Lowest level of an octomino with free and hard walls

· · A ·
B C D E
F G H ·

In the union of these 8 unit squares, a particle has the energy ∫|∇ψ|² + ∮αψ², so that ∂ψ/∂n + αψ = 0 on the boundary. Here α = ∞ (hard, ψ = 0) along the right of H, the top of A and the bottom of E; and α = 0 (free, or Neumann) on every other wall. Bound the lowest eigenvalue λ, in the continuum. How does λ respond to a change of one wall?

Bounds are rounded outwards (lower ones down, upper ones up). Gaps come from the printed bounds.

Along a straight run of squares, the energy per unit probability is at least the lowest level of an interval with the same length and end coefficients.

direction | runs | length | α at the ends | level ≥
along x | A | 1 | 0, 0 | 0
along x | BCDE | 4 | 0, 0 | 0
along x | FGH | 3 | 0, ∞ | 0.274
along y | ADH | 3 | 0, ∞ | 0.274
along y | BF, CG | 2 | 0, 0 | 0
along y | E | 1 | 0, ∞ | 2.467

No square's two runs are cheaper than B's, so slicing gives only λ ≥ 0.

From above, try a piecewise bilinear ψ with these corner values:

 ·  ·  0  0  ·
20 17  7  3  1
20 17 10  0  0
20 17 10  0  ·

Summed over A to H, ∫|∇ψ|² = (190 + 54 + 456 + 330 + 34 + 54 + 294 + 600)/6 = 1006/3 and ∫ψ² = (316 + 12348 + 6078 + 1056 + 52 + 12348 + 6708 + 1200)/36 = 20053/18. So λ ≤ 6036/20053 ≤ 0.3011.

Hersch's method gives each shared edge its own number p, and adds p∫ψ² over that edge to the energy on one side and −p∫ψ² on the other, which changes nothing in total. Each square then separates into intervals with these Robin coefficients at their ends (α at walls), and λ is at least the lowest square's level. The table gives each interval's two coefficients and its ground state, with rounded constants and coordinates measured within the square, and adds up the exact levels, each rounded down.

square | x ends: ground state | y ends: ground state | level ≥
A | (0, 0): 1 | (−0.91, ∞): sin(0.515(1−y)) | 0.265
B | (0, 0.29): cos(0.514x) | (0, 0): 1 | 0.264
C | (−0.29, 0.92): sin(0.547(1−x) + 0.54) | (−0.03, 0): cosh(0.174(1−y)) | 0.299 − 0.031 = 0.268
D | (−0.92, 1.33): sinh(0.848(1−x) + 0.75) | (0.26, 0.91): cos(0.996y − 0.26) | −0.720 + 0.991 = 0.271
E | (−1.33, 0): cosh(1.48(1−x)) | (∞, 0): sin(πy/2) | −2.180 + 2.467 = 0.287
F | (0, 0.29): cos(0.514x) | (0, 0): 1 | 0.264
G | (−0.29, 0.81): sin(0.492(1−x) + 0.55) | (0, 0.03): cos(0.172y) | 0.242 + 0.029 = 0.271
H | (−0.81, ∞): sin(0.741(1−x)) | (0, −0.26): cosh(0.533y) | 0.548 − 0.285 = 0.263

Hence λ ≥ 0.263, set by H. Subdividing tightens this. Each row below uses the optimal p on its grid for the lower bound, and Rayleigh–Ritz with piecewise biquadratic functions for the upper one. Graded parts grow as 1:3:5:… from both ends.

parts per side | numbers p | functions | lower | upper | gap/upper | time
1 | 9 | 39 | 0.266 | 0.283 | 6.0% | 8 ms
2 equal | 50 | 143 | 0.2733 | 0.2806 | 2.6% | 20 ms
4 graded | 228 | 543 | 0.2773 | 0.2797 | 0.86% | 30 ms
8 graded | 968 | 2111 | 0.27878 | 0.27945 | 0.24% | 90 ms
16 graded | 3984 | 8319 | 0.27923 | 0.27942 | 0.068% | 0.4 s

With a single wall changed, the same two methods give these enclosures of λ, for seven of the ten walls.

wall | α | lower | upper
right of H | ∞ → 0 | 0.1913 | 0.1963
bottom of E | ∞ → 0 | 0.2584 | 0.2614
top of A | ∞ → 0 | 0.2333 | 0.2338
left of A | 0 → ∞ | 0.3177 | 0.3229
top of E | 0 → ∞ | 0.2884 | 0.2894
left of BF | 0 → ∞ | 1.052 | 1.055
top of BC | 0 → ∞ | 0.8678 | 0.8694